Bound states of a network with seven attractive vertices and three leads

The wires are BD, BE, CF, GI of length 1; AB, AC, FG, FH, HI of length 2. Half-infinite leads start at A, B and E. A continuous ψ has the energy ∫ψ′² + Σαψ(vertex)², with α = −2 at F, G and H; α = −1 at A, C, E and I; α = 0 at B and D. Count the levels λ = −κ² below the continuum, and bound them.

Bounds on λ and κ are rounded outwards (lower ones down, upper ones up), and for the supersolution κ coth κℓ is rounded down and κ/sinh κℓ up. Percentages and factors come from the printed bounds, and are rounded up.

For given vertex values, named after the vertices, the least energy is approached with ψ linear on the wires and nearly constant on the leads:

5B²/2 + C²/2 + D² − G²/2 − H² + I²/2 − AB − AC − 2BD − 2BE − 2CF − FG − FH − 2GI − HI
= (D − B)² + (3/2)(B − A/3 − 2E/3)² − (2/3)(E + A/2)² + (1/2)(C − A − 2F)² − (1/2)(A + 2F)² − (1/2)(G + F + 2I)² + (1/2)(F − H + 2I)² − (3/2)(H − I/3)² + (2/3)I².

With four negative squares, there are exactly four negative levels.

Cutting every wire at its midpoint lowers all levels, and forcing ψ = 0 at a vertex's neighbours raises the lowest. Either way, each attractive vertex is left at the centre of a star, whose κ solves one equation.

vertex | cut star | pinned star
A | κ[1 + 2 tanh(κ)] = 1, κ ≤ 0.514 | unbound: Σ1/ℓ = 1 ≥ 1
C, I | κ[tanh(κ/2) + tanh(κ)] = 1, κ ≤ 0.888 | unbound: Σ1/ℓ = 3/2 ≥ 1
E | κ[1 + tanh(κ/2)] = 1, κ ≤ 0.739 | unbound: Σ1/ℓ = 1 ≥ 1
F | κ[tanh(κ/2) + 2 tanh(κ)] = 2, κ ≤ 1.005 | unbound: Σ1/ℓ = 2 ≥ 2
G | κ[tanh(κ/2) + tanh(κ)] = 2, κ ≤ 1.362 | κ[coth(κ) + coth(2κ)] = 2, κ ≥ 0.742
H | κ[2 tanh(κ)] = 2, κ ≤ 1.2 | κ[2 coth(2κ)] = 2, κ ≥ 0.957

So −1.86 ≤ λ₁ ≤ −0.915.

For given vertex values, the least energy plus κ²∫ψ² is a quadratic form. Its matrix Q has the diagonal α + κ×(leads) + Σκ coth κℓ and the off-diagonals −κ/sinh κℓ. At κ = 1.15, (κ coth κℓ, κ/sinh κℓ) is (1.406, 0.810) for ℓ = 1; (1.173, 0.233) for ℓ = 2. Rounded down and applied to (1, 1, 8, 1, 1, 15, 50, 31, 31), Q gives

A: 2.496×1 − 0.233×(1 + 8) = 0.399
B: 5.135×1 − 0.233×1 − 0.810×(1 + 1) = 3.282
C: 1.579×8 − 0.233×1 − 0.810×15 = 0.249
D: 1.406×1 − 0.810×1 = 0.596
E: 1.556×1 − 0.810×1 = 0.746
F: 1.752×15 − 0.810×8 − 0.233×(50 + 31) = 0.927
G: 0.579×50 − 0.233×15 − 0.810×31 = 0.345
H: 0.346×31 − 0.233×(15 + 31) = 0.008
I: 1.579×31 − 0.810×50 − 0.233×31 = 1.226

Such a positive vector with no negative row (a supersolution) makes Q positive semidefinite, so λ₁ ≥ −1.3225. In general Q has one negative pivot for each level below −κ². Take the pivots from A to I.

At κ = 1.143 they are 2.48, 5.09, 1.55, 1.27, 1.40, 1.31, 0.526, 0.288, 0.0064, and at 1.142 the negative one is I's −0.0043, so −1.3065 ≤ λ₁ ≤ −1.3041.
At κ = 0.937 they are 1.90, 4.43, 1.21, 1.11, 1.02, 0.621, 0.119, −0.339, 0.020, and at 0.936 the negative ones are H's −0.35 and I's −0.018, so −0.8780 ≤ λ₂ ≤ −0.8760.
At κ = 0.703 they are 1.29, 3.71, 0.845, 0.930, 0.576, −0.264, 0.462, −0.467, 0.018, and at 0.702 the negative ones are F's −0.27, H's −0.47 and I's −0.013, so −0.4943 ≤ λ₃ ≤ −0.4928.
At κ = 0.417 they are 0.639, 2.83, 0.322, 0.688, −0.093, −0.149, 1.01, −1.22, 0.316, and at 0.416 the negative ones are E's −0.097, F's −0.21, H's −1.3 and I's −0.022, so −0.17389 ≤ λ₄ ≤ −0.17305.

Against those upper bounds, κ² of the deepest cut stars overstates the binding energies by at most 43%, 65%, a factor of 2.1 and a factor of 4.6, and the supersolution, with κ set just above the numerical ground state's, overstates the first by at most 1.5%.

With R the inverse of the zero-energy form's matrix, changing one α by −1/Rᵥᵥ makes that form singular, and a level passes through zero.

vertex | α | Rᵥᵥ | the count becomes
A | −1 | 20 | 5 for α < −21/20 ≈ −1.05
B | 0 | 0 | 4 for every α
C | −1 | 0 | 4 for every α
D | 0 | 1 | 5 for α < −1
E | −1 | 7/2 | 5 for α < −9/7 ≈ −1.29
F | −2 | 11/2 | 5 for α < −24/11 ≈ −2.18
G | −2 | −1/2 | 3 for α ≥ 0
H | −2 | −1/2 | 3 for α ≥ 0
I | −1 | 3/2 | 5 for α < −5/3